14 free fermions in a polyomino of 14 squares

· A B · ·
· C D · ·
E F G H I
J K L M N

A to N are unit squares. Spinless fermions fill the lowest 14 levels λₙ of the continuum −∇² in their union, which has hard walls. Bound each level and the total energy. Is Weyl's two-term formula a bound?

Bounds are rounded outwards (lower ones down, upper ones up). Gaps and percentages come from the printed numbers.

With area 14, the Li–Yau bound on the sum is 2π×14²/14 ≥ 87.96. Cutting the region into rectangles, and freeing each side that isn't entirely wall, lowers every level. A rectangle's levels are π² times the sum of (half-waves/length)² along x and y:

piece | size | hard on | levels/π²
ABCD | 2×2 | left, right, top | (1/2)² + (1/4)² = 5/16; (1/2)² + (3/4)² = 13/16; 1 + (1/4)² = 17/16; 1 + (3/4)² = 25/16; too high: (1/2)² + (5/4)² = 29/16
EFGHIJKLMN | 5×2 | left, right, bottom | (1/5)² + (1/4)² = 41/400; (2/5)² + (1/4)² = 89/400; (3/5)² + (1/4)² = 169/400; (1/5)² + (3/4)² = 241/400; (4/5)² + (1/4)² = 281/400; (2/5)² + (3/4)² = 289/400; (3/5)² + (3/4)² = 369/400; 1 + (1/4)² = 17/16; (4/5)² + (3/4)² = 481/400; (6/5)² + (1/4)² = 601/400; 1 + (3/4)² = 25/16; too high: (1/5)² + (5/4)² = 641/400

Hard partitions raise every level:

piece | size | levels/π²
ABCD | 2×2 | (1/2)² + (1/2)² = 1/2; (1/2)² + 1 = 5/4; 1 + (1/2)² = 5/4; 1 + 1 = 2; too high: (1/2)² + (3/2)² = 5/2
EFGHIJKLMN | 5×2 | (1/5)² + (1/2)² = 29/100; (2/5)² + (1/2)² = 41/100; (3/5)² + (1/2)² = 61/100; (4/5)² + (1/2)² = 89/100; (1/5)² + 1 = 26/25; (2/5)² + 1 = 29/25; 1 + (1/2)² = 5/4; (3/5)² + 1 = 34/25; (4/5)² + 1 = 41/25; (6/5)² + (1/2)² = 169/100; 1 + 1 = 2; too high: (7/5)² + (1/2)² = 221/100

Crouzeix–Raviart levels μₙ on triangles of diameter at most h give 1/λₙ ≤ 1/μₙ + (0.1893h)² (Liu). This proves λ₁₆ ≥ 19.3, which lets the Lehmann–Goerisch method turn 15 piecewise polynomial Ritz functions into lower bounds. Level by level, there are four lower bounds and two upper ones:

n | ≥ cut | ≥ enclosing 5×4 box | ≥ Liu | ≥ Lehmann | ≤ Ritz | ≤ partitioned
1 | 1.01 | 1.01 | 2.08 | 2.09859 | 2.09861 | 2.87
2 | 2.19 | 2.19 | 3.67 | 3.69270 | 3.69271 | 4.05
3 | 3.08 | 2.86 | 4.24 | 4.26492 | 4.26493 | 4.94
4 | 4.16 | 4.04 | 5.74 | 5.78352 | 5.78354 | 6.03
5 | 5.94 | 4.16 | 7.25 | 7.30842 | 7.30844 | 8.79
6 | 6.93 | 5.94 | 8.67 | 8.75900 | 8.75902 | 10.27
7 | 7.13 | 6.02 | 9.90 | 10.02894 | 10.02900 | 11.45
8 | 8.01 | 6.93 | 10.90 | 11.00251 | 11.00256 | 12.34
9 | 9.10 | 7.13 | 11.68 | 11.79571 | 11.79577 | 12.34
10 | 10.48 | 8.78 | 12.20 | 12.33696 | 12.33703 | 12.34
11 | 10.48 | 9.10 | 12.82 | 12.99234 | 12.99243 | 13.43
12 | 11.86 | 10.26 | 15.06 | 15.29147 | 15.29166 | 16.19
13 | 14.82 | 10.48 | 16.00 | 16.24519 | 16.24563 | 16.68
14 | 15.42 | 11.44 | 16.47 | 16.72513 | 16.72576 | 19.74

Below, bracketing sums the cut and partitioned columns, and the finer Liu row and the last row sum theirs. The other rows are separate runs. Rows with a polynomial degree use Lehmann–Goerisch and Ritz, on meshes that are plain or graded towards the re-entrant corners. Liu's totals are compared with the last upper bound.

method | size | total ≥ | total ≤ | gap/upper | time
bracketing | 2 and 2 pieces | 110 | 152 | 28% | –
Liu, h = 0.50 | 318 edges | 117.4 | – | 15% | 40 ms
Liu, h = 0.13 | 5304 edges | 136.6 | – | 1.2% | 0.6 s
degree 2 | 95 functions | no bound, as Ritz value 15 is 19.43 | 144.0 | – | 6 ms
degree 3 | 226 functions | 136.5 | 138.9 | 1.7% | 20 ms
degree 3, graded | 430 functions | 137.2 | 138.7 | 1.1% | 40 ms
degree 5, graded | 1816 functions | 138.3254 | 138.3271 | 0.0012% | 0.1 s

With perimeter 18, Weyl's (14λ − 18√λ)/(4π) = n − 1/2 gives 2.47, 3.88, 5.17, 6.39, 7.58, 8.74, 9.87, 11.0, 12.1, 13.2, 14.3, 15.4, 16.4, 17.5. It is over 0.6% too high for n = 1, 2, 3, 4, 5, 9, 10, 11, 12, 13 and 14 and over 0.6% too low for n = 7, so it bounds the levels from neither side. Its total is 144.